Effective mass along ∇x from the ground state's density, in a hexagonal lattice with plane group p6

In the infinite continuum, H = −∇² + (∇²√ρ)/√ρ has ground state √ρ, where

ρ = 1 + 0.15 C₁ + 0.35 C₂
C₁ = cos(2x − y) + cos(x − 2y) + cos(x + y)
C₂ = cos(3x − y) + cos(2x − 3y) + cos(x + 2y)

The coordinates are the phases of the reciprocal basis vectors, in which ∇² = ∂x² + ∂x∂y + ∂y². For small k along ∇x the lowest band is φ|k|². Bound φ = m/m*, which is also a mean-field condensate's superfluid fraction at this density.

Bounds are rounded outwards (lower ones down, upper ones up). Percentages come from the printed numbers.

For periodic u, the state √ρ exp(iκ(x + u)) has energy κ²J, where J = ⟨ρ|∇(x + u)|²⟩ is a mean over the cell. The best u is exact to order κ², so φ = min J. Subdivision and a term-by-term estimate prove 0.37 ≤ ρ ≤ 2.5, so φ ≥ 0.37. By Cauchy–Schwarz, any conserved current also gives a lower bound. A uniform one gives φ ≥ 1/⟨1/ρ⟩ ≥ 0.80. At fixed x, ρ averages to 1, so no u(x) improves on φ ≤ 1.

Any u has a residual r = ∇·ρ∇(x + u), and correcting it would lower J by exactly ⟨r (−∇·ρ∇)⁻¹ r⟩. Replacing ρ there by its extremes puts the minimum between J − R/0.37 and J − R/2.5, where R = ⟨r (−∇²)⁻¹ r⟩. These 31 waves are needed, with −∇²f = tf:

wave | t | mean square
f₁ = sin(2x − y) | 3 | 1/2
f₂ = sin(x + y) | 3 | 1/2
f₃ = sin(3x − y) | 7 | 1/2
f₄ = sin(2x − 3y) | 7 | 1/2
f₅ = sin(x + 2y) | 7 | 1/2
f₆ = sin x | 1 | 1/2
f₇ = sin y | 1 | 1/2
f₈ = sin(x − 2y) | 3 | 1/2
f₉ = sin 2x | 4 | 1/2
f₁₀ = sin(2x − 2y) | 4 | 1/2
f₁₁ = sin(3x − 2y) | 7 | 1/2
f₁₂ = sin(2x + y) | 7 | 1/2
f₁₃ = sin(x − 3y) | 7 | 1/2
f₁₄ = sin 3x | 9 | 1/2
f₁₅ = sin(3x − 3y) | 9 | 1/2
f₁₆ = sin 3y | 9 | 1/2
f₁₇ = sin(4x − 2y) | 12 | 1/2
f₁₈ = sin(2x + 2y) | 12 | 1/2
f₁₉ = sin(4x − 3y) | 13 | 1/2
f₂₀ = sin(3x + y) | 13 | 1/2
f₂₁ = sin(x − 4y) | 13 | 1/2
f₂₂ = sin 4x | 16 | 1/2
f₂₃ = sin(4x − 4y) | 16 | 1/2
f₂₄ = sin 4y | 16 | 1/2
f₂₅ = sin(5x − 2y) | 19 | 1/2
f₂₆ = sin(2x + 3y) | 19 | 1/2
f₂₇ = sin(5x − 4y) | 21 | 1/2
f₂₈ = sin(4x + y) | 21 | 1/2
f₂₉ = sin(x − 5y) | 21 | 1/2
f₃₀ = sin(6x − 2y) | 28 | 1/2
f₃₁ = sin(2x + 4y) | 28 | 1/2

∇x·∇C₁ = −1.5 f₁ − 1.5 f₂ and ∇x·∇C₂ = −2.5 f₃ − 0.5 f₄ − 2 f₅. So u = 0 has r = −0.225 f₁ − 0.225 f₂ − 0.875 f₃ − 0.175 f₄ − 0.7 f₅ and R = 0.225²×(1/2)/3 + 0.225²×(1/2)/3 + 0.875²×(1/2)/7 + 0.175²×(1/2)/7 + 0.7²×(1/2)/7 ≈ 0.10875, giving 0.70 ≤ φ ≤ 0.96, which gains nothing from below. Next vary u in f₁, f₂, f₃ and f₅.

−∇·(C₁∇f₁) = (3/4) f₂ + (3/4) f₈ + (9/4) f₁₄ + (9/4) f₁₅ + 3 f₁₇
−∇·(C₂∇f₁) = (3/4) f₆ + (3/4) f₁₃ + (9/4) f₂₀ + 3 f₂₃ + (15/4) f₂₅
−∇·(C₁∇f₂) = (3/4) f₁ − (3/4) f₈ + (9/4) f₁₄ + (9/4) f₁₆ + 3 f₁₈
−∇·(C₂∇f₂) = (3/4) f₇ + (3/4) f₁₁ − (9/4) f₂₁ + 3 f₂₂ + (15/4) f₂₆
−∇·(C₁∇f₃) = (5/4) f₆ + 2 f₁₀ + (11/4) f₁₂ + (17/4) f₁₉ + 5 f₂₂ + (23/4) f₂₅
−∇·(C₂∇f₃) = (7/4) f₄ + (7/4) f₅ + (21/4) f₂₇ + (21/4) f₂₈ + 7 f₃₀
−∇·(C₁∇f₅) = (5/4) f₇ + 2 f₉ − (11/4) f₁₃ + (17/4) f₂₀ + 5 f₂₄ + (23/4) f₂₆
−∇·(C₂∇f₅) = (7/4) f₃ − (7/4) f₄ + (21/4) f₂₈ − (21/4) f₂₉ + 7 f₃₁

With coefficients c₁, c₂, c₃ and c₅, J = 1 + 0.225 c₁ + 0.225 c₂ + 0.875 c₃ + 0.7 c₅ + 1.5 c₁² + 0.1125 c₁c₂ + 1.5 c₂² + 3.5 c₃² + 0.6125 c₃c₅ + 3.5 c₅². Near its minimum, u = −0.07 f₁ − 0.07 f₂ − 0.12 f₃ − 0.09 f₅ has J ≈ 0.9011 and
r = −0.007125 f₁ − 0.007125 f₂ + 0.020125 f₃ − 0.156625 f₄ + 0.0035 f₅ + 0.040875 f₆ + 0.03525 f₇ + 0.027 f₉ + 0.036 f₁₀ + 0.018375 f₁₁ + 0.0495 f₁₂ − 0.01875 f₁₃ + 0.04725 f₁₄ + 0.023625 f₁₅ + 0.023625 f₁₆ + 0.0315 f₁₇ + 0.0315 f₁₈ + 0.0765 f₁₉ + 0.1125 f₂₀ − 0.055125 f₂₁ + 0.1635 f₂₂ + 0.0735 f₂₃ + 0.0675 f₂₄ + 0.195375 f₂₅ + 0.1695 f₂₆ + 0.2205 f₂₇ + 0.385875 f₂₈ − 0.165375 f₂₉ + 0.294 f₃₀ + 0.2205 f₃₁.
Then R ≈ 0.0155 (its largest parts being 23% from f₂₈, 11% from f₄ and 10% from f₃₀), so 0.859 ≤ φ ≤ 0.895. The best u has the symmetry of ∇x·∇ρ, and all such waves up to a cutoff give:

symmetrized waves in u | J ≤ | φ ≥ | φ ≤ | width/(1 − φ) | time
15 with t ≤ 7 | 0.898 | 0.864 | 0.893 | 25% | 0.9 ms
36 with t ≤ 19 | 0.894 | 0.870 | 0.891 | 18% | 1 ms
81 with t ≤ 43 | 0.8855 | 0.8832 | 0.8852 | 1.7% | 1 ms
180 with t ≤ 97 | 0.884604 | 0.884552 | 0.884596 | 0.038% | 3 ms
384 with t ≤ 211 | 0.88458319 | 0.88458261 | 0.88458310 | 0.00042% | 6 ms

So 1.13047604 ≤ m*/m ≤ 1.13047667. Second order in ρ − 1 gives 1 − 0.10875, which is provably too high, by about 5.8% of 1 − φ.

Changing the modulation gives:

ρ | second order | certified φ
1 + 0.075 C₁ + 0.175 C₂ | 0.973 | [0.972, 0.973]
1 − 0.075 C₁ − 0.175 C₂ | 0.973 | [0.970, 0.971]
1 + 0.35 C₂ | 0.908 | [0.908, 0.909]
1 + 0.15 C₁ | 0.983 | [0.983, 0.984]